Ground state of a quantum graph with two independent loops and seven Dirichlet ends

The wires are AB, AC, AD, BE, CF, EG, FI, GH, GJ, HI, HJ, HK, JL, KM, KN, BO, CO, EO, FO, HO, IO, JO of length 1. On each, the Hamiltonian is −d²/dx². At an end marked O, ψ = 0. At the vertices A to N, ψ is continuous and its outgoing slopes add up to zero. Bound the lowest level λ₁.

Bounds are rounded outwards (lower ones down, upper ones up), and the tabulated energies are rounded up. Gaps come from the printed bounds.

The total length is 22, and cutting AD, HK, JL, KM or KN would isolate a part from O, so rearrangement onto an interval with one free end gives λ₁ ≥ π²/1936 ≥ 0.00509.

The torsion function w solves −w″ = 1. Its vertex values, named after the vertices, obey Σ(own − neighbour's)/ℓ = Σℓ/2, summed over a vertex's wires, of lengths ℓ:

6A − 2B − 2C − 2D = 3
−2A + 6B − 2E = 3
−2A + 6C − 2F = 3
−2A + 2D = 1
−2B + 6E − 2G = 3
−2C + 6F − 2I = 3
−2E + 6G − 2H − 2J = 3
−2G + 10H − 2I − 2J − 2K = 5
−2F − 2H + 6I = 3
−G − H + 4J − L = 2
−2H + 6K − 2M − 2N = 3
−2J + 2L = 1
−2K + 2M = 1
−2K + 2N = 1

So (A, B, C, D, E, F, G, H, I, J, K, L, M, N) = (1732, 1261, 1183, 1987, 1286, 1052, 1832, 1807, 1208, 1638, 3082, 1893, 3337, 3337)/510.

wire | ℓ | w, with x from the first end | maximum | ∫w | ∫w²
AB | 1 | 866/255 − 36x/85 − x²/2 | 3.396 at A | 3.0176 | 9.18
AC | 1 | 866/255 − 49x/85 − x²/2 | 3.396 at A | 50/17 | 8.75
AD | 1 | 866/255 + x − x²/2 | 3.896 at D | 3.7294 | 13.93
BE | 1 | 1261/510 + 28x/51 − x²/2 | 2.623 at x = 28/51 | 2.5804 | 6.66
CF | 1 | 1183/510 + 62x/255 − x²/2 | 2.349 at x = 62/255 | 2.2745 | 5.18
EG | 1 | 643/255 + 267x/170 − x²/2 | 3.592 at G | 3.1402 | 9.96
FI | 1 | 526/255 + 137x/170 − x²/2 | 2.387 at x = 137/170 | 2.2990 | 5.29
GH | 1 | 916/255 + 23x/51 − x²/2 | 3.694 at x = 23/51 | 3.6510 | 13.33
GJ | 1 | 916/255 + 61x/510 − x²/2 | 3.599 at x = 61/510 | 3.4853 | 12.16
HI | 1 | 1807/510 − 172x/255 − x²/2 | 3.543 at H | 3.0392 | 9.35
HJ | 1 | 1807/510 + 43x/255 − x²/2 | 3.557 at x = 43/255 | 3.4608 | 11.99
HK | 1 | 1807/510 + 3x − x²/2 | 6.043 at K | 4.8765 | 24.30
JL | 1 | 273/85 + x − x²/2 | 3.712 at L | 3.5451 | 12.59
KM | 1 | 1541/255 + x − x²/2 | 6.543 at M | 6.3765 | 40.68
KN | 1 | 1541/255 + x − x²/2 | 6.543 at N | 6.3765 | 40.68
BO | 1 | 1261/510 − 503x/255 − x²/2 | 2.473 at B | 1.3196 | 2.25
CO | 1 | 1183/510 − 464x/255 − x²/2 | 2.320 at C | 1.2431 | 2.00
EO | 1 | 643/255 − 1031x/510 − x²/2 | 2.522 at E | 1.3441 | 2.34
FO | 1 | 526/255 − 797x/510 − x²/2 | 2.063 at F | 1.1147 | 1.60
HO | 1 | 1807/510 − 776x/255 − x²/2 | 3.543 at H | 1.8549 | 4.49
IO | 1 | 604/255 − 953x/510 − x²/2 | 2.369 at I | 1.2676 | 2.08
JO | 1 | 273/85 − 461x/170 − x²/2 | 3.212 at J | 1.6892 | 3.71

For a positive function, the least value of −w″/w is a lower bound (Barta), so λ₁ ≥ 1/max w ≥ 0.1528. As a trial state, w gives λ₁ ≤ ∫w/∫w² ≈ 64.626/242.50, at most 0.2665.

Grounding one more vertex (ψ = 0 there) gives a lowest level of at most λ₂. The new torsion function peaks at 6.380 for A, 6.328 for B, 6.386 for C, 6.459 for D, 6.050 for E, 6.259 for F, 5.079 for G, 3.551 for H, 5.717 for I, 31/6 for J, 3.728 for K, 6.017 for L, 3.790 for M and 3.790 for N. With H grounded it has A = 8721/2858, B = 2977/1429, C = 2886/1429, D = 5075/1429, E = 2427/1429, F = 2154/1429, G = 4321/2858, I = 2865/2858, J = 1911/1429, K = 5/2, L = 5251/2858, M = 3, N = 3 and peaks at D, so Barta gives λ₂ ≥ 0.281.

The energy of w is 64.626/242.50 ≈ 0.2665, and its variance is 22/242.50 − 0.2665² ≈ 0.0197. Temple's bound is 0.2665 − 0.0197/(0.281 − 0.2665), which leaves nothing. Each further step solves −v″ = w and replaces w by v. The table gives its energy and variance, and Temple's bound both with λ₂ ≥ 0.281 and with λ₂ ≥ 0.435, which an exact count of levels proves.

step | upper | variance | lower, with 0.281 | with 0.435 | smaller gap/upper | time so far
1 | 0.2665 | 0.0197 | no bound | 0.1495 | 44% | <1 ms
2 | 0.23771 | 0.0022314 | 0.1861 | 0.2263 | 4.8% | 3 ms
3 | 0.23042 | 0.000573 | 0.2190 | 0.2276 | 1.2% | 6 ms
4 | 0.22846 | 0.000153 | 0.22554 | 0.22771 | 0.33% | 9 ms

With the bound on λ₂ at 1.90 times the last energy, this converges slowly. On a wire of length ℓ, a solution of energy k² is fixed by its end values, which allows an exact count. The number of levels below k² is Σ⌊kℓ/π⌋ plus the number of negative Gaussian pivots of the vertex matrix with diagonal Σ cot kℓ and off-diagonals −1/sin kℓ.

Here every kℓ is below π, so only the pivots count.

k | pivots, A to N | count
0.4772 | 5.80, 4.99, 4.85, 0.797, 4.60, 4.56, 4.76, 8.67, 4.19, 5.41, 5.03, 1.03, 0.967, 6.7×10⁻⁵ | 0
0.4773 | 5.80, 4.98, 4.85, 0.796, 4.59, 4.56, 4.76, 8.67, 4.19, 5.41, 5.03, 1.03, 0.967, −0.00053 | 1

The count alone gives 0.227719 ≤ λ₁ ≤ 0.227816.